A one-dimensional cluster A₂B₂ with contact forces

The real line holds two bosons A of mass 4 and two bosons B of mass 1. H = Σpᵢ²/2mᵢ + Σgᵢⱼδ(xᵢ − xⱼ) over six pairs (ħ = 1), where g(AA) = −3, g(AB) = −2 and g(BB) = 1. Is A₂B₂ stable, and where is the bottom E of its spectrum?

Decimal bounds, including those on the margin of stability, are rounded outwards (lower ones down, upper ones up). Percentages come from the printed bounds.

A pair of reduced mass μ has the cusp exp(−κ|x|), with κ = −μg: κ(AA) = 3 × 2 = 6, κ(AB) = 2 × 4/5 = 8/5 and κ(BB) = −1 × 1/2 = −1/2. So A₂ is bound at −½ × 6 × 3 = −9 and AB is bound at −½ × 8/5 × 2 = −8/5.

Hall–Post: the internal kinetic energy is the sum of the pairs' relative ones with weights (mᵢ + mⱼ)/10, and each weight divides that pair's energy. Dropping the BB repulsion leaves E ≥ −9/(4/5) − 4 × (8/5)/(1/2) = −481/20 = −24.0500.

Barta: E is at least the least Hψ/ψ of any positive ψ. The product ψ of the six cusps cancels every δ, and decays in each gap at the rate a = Σκ of the pairs spanning it. With vᵢ = −∂ᵢ ln ψ/mᵢ, the four orderings up to reflection have
ordering | a | v | Hψ/ψ = −Σ½mv² | probability
AABB | 46/5, 32/5, 27/10 | −23/10, 7/10, 37/10, 27/10 | −529/50 − 49/50 − 1369/200 − 729/200 = −441/20 | 0.3229
ABAB | 46/5, 87/10, 27/10 | −23/10, 1/2, 3/2, 27/10 | −529/50 − 1/8 − 9/2 − 729/200 = −377/20 | 0.2375
ABBA | 46/5, 87/10, 46/5 | −23/10, 1/2, −1/2, 23/10 | −529/50 − 1/8 − 1/8 − 529/50 = −2141/100 | 0.0349
BAAB | 27/10, 87/10, 27/10 | −27/10, −3/2, 3/2, 27/10 | −729/200 − 9/2 − 9/2 − 729/200 = −1629/100 | 0.4047
The least value, in AABB, proves E ≥ −441/20 = −22.0500. The probabilities go as 1/Πa, halved for ABBA and BAAB with no separate mirror image, and averaging with their unrounded values gives E ≤ −18.9365.

The v need not be a gradient. Squaring ∂ᵢ + mᵢvᵢ proves E ≥ −max Σ½mv² whenever the separation speeds of two neighbours, before and after their exchange, add up to at least −2g: 6 for AA, 4 for AB and −2 for BB. The optimum rounds to this, with v reversed and negated in mirror images.
ordering | v | Σ½mv²
AABB | −2.2, 0.8, 3.31, 2.31 | 19.1061
ABAB | −2.27, 0.05, 1.54, 2.87 | 19.1687
ABBA | −2.17, 0.5, −0.5, 2.17 | 19.0856
BAAB | −3.18, −1.5, 1.5, 3.18 | 19.1124
In AABB, for instance, AA has 2 × 3 = 6, AB has 2.51 + 1.49 = 4 with ABAB and BB has 2 × (−1) = −2. Hence E ≥ −19.1687.

For an upper bound, let the rate in a gap depend freely on the two groups that it separates: a = 9 for A–AB₂, 2.9 for B–A₂B, 6.1 for A₂–B₂ and 8.9 for AB–AB.
ordering | probability | v | Σ½mv² | contacts Σga
AABB | 0.3497 | −2.25, 0.725, 3.2, 2.9 | 20.50 | −27 − 12.2 + 2.9 = −36.3
ABAB | 0.2397 | −2.25, 0.1, 1.5, 2.9 | 18.84 | −18 − 17.8 − 5.8 = −41.6
ABBA | 0.0386 | −2.25, 0.1, −0.1, 2.25 | 20.26 | −18 + 8.9 − 18 = −27.1
BAAB | 0.3720 | −2.9, −1.5, 1.5, 2.9 | 17.41 | −5.8 − 26.7 − 5.8 = −38.3
The unrounded entries give E ≤ −19.0162, and sums of 3, 8 and 24 such functions, with identical particles told apart and then symmetrized, give −19.0390, −19.0578 and −19.0602 (1.2 s).

Against E ≤ −19.0602, relative gaps are 26% for Hall–Post, 16% for Barta and 0.33% for the unrounded v, whose bound is −19.1224 (10 ms). Dropping the BB repulsion lowers that to −20.499. Uncertified, the optimum's multipliers (and the trial state) give probability 0.383 (0.362) to AABB, 0.340 (0.360) to BAAB and 0.238 (0.241) to ABAB, the trial state's three likeliest orderings, while ⟨δ⟩ is 6.49 (6.49) for AA, 2.50 (2.49) for AB and 1.21 (1.29) for BB.

The same bound on the fragments gives thresholds of at least −14.7047 for B + A₂B, −9 for A₂ + B₂, −16/5 for AB + AB and at least −2.6142 for A + AB₂. So A₂B₂ is stable, by at least 4.3555, or about 23% of |E|.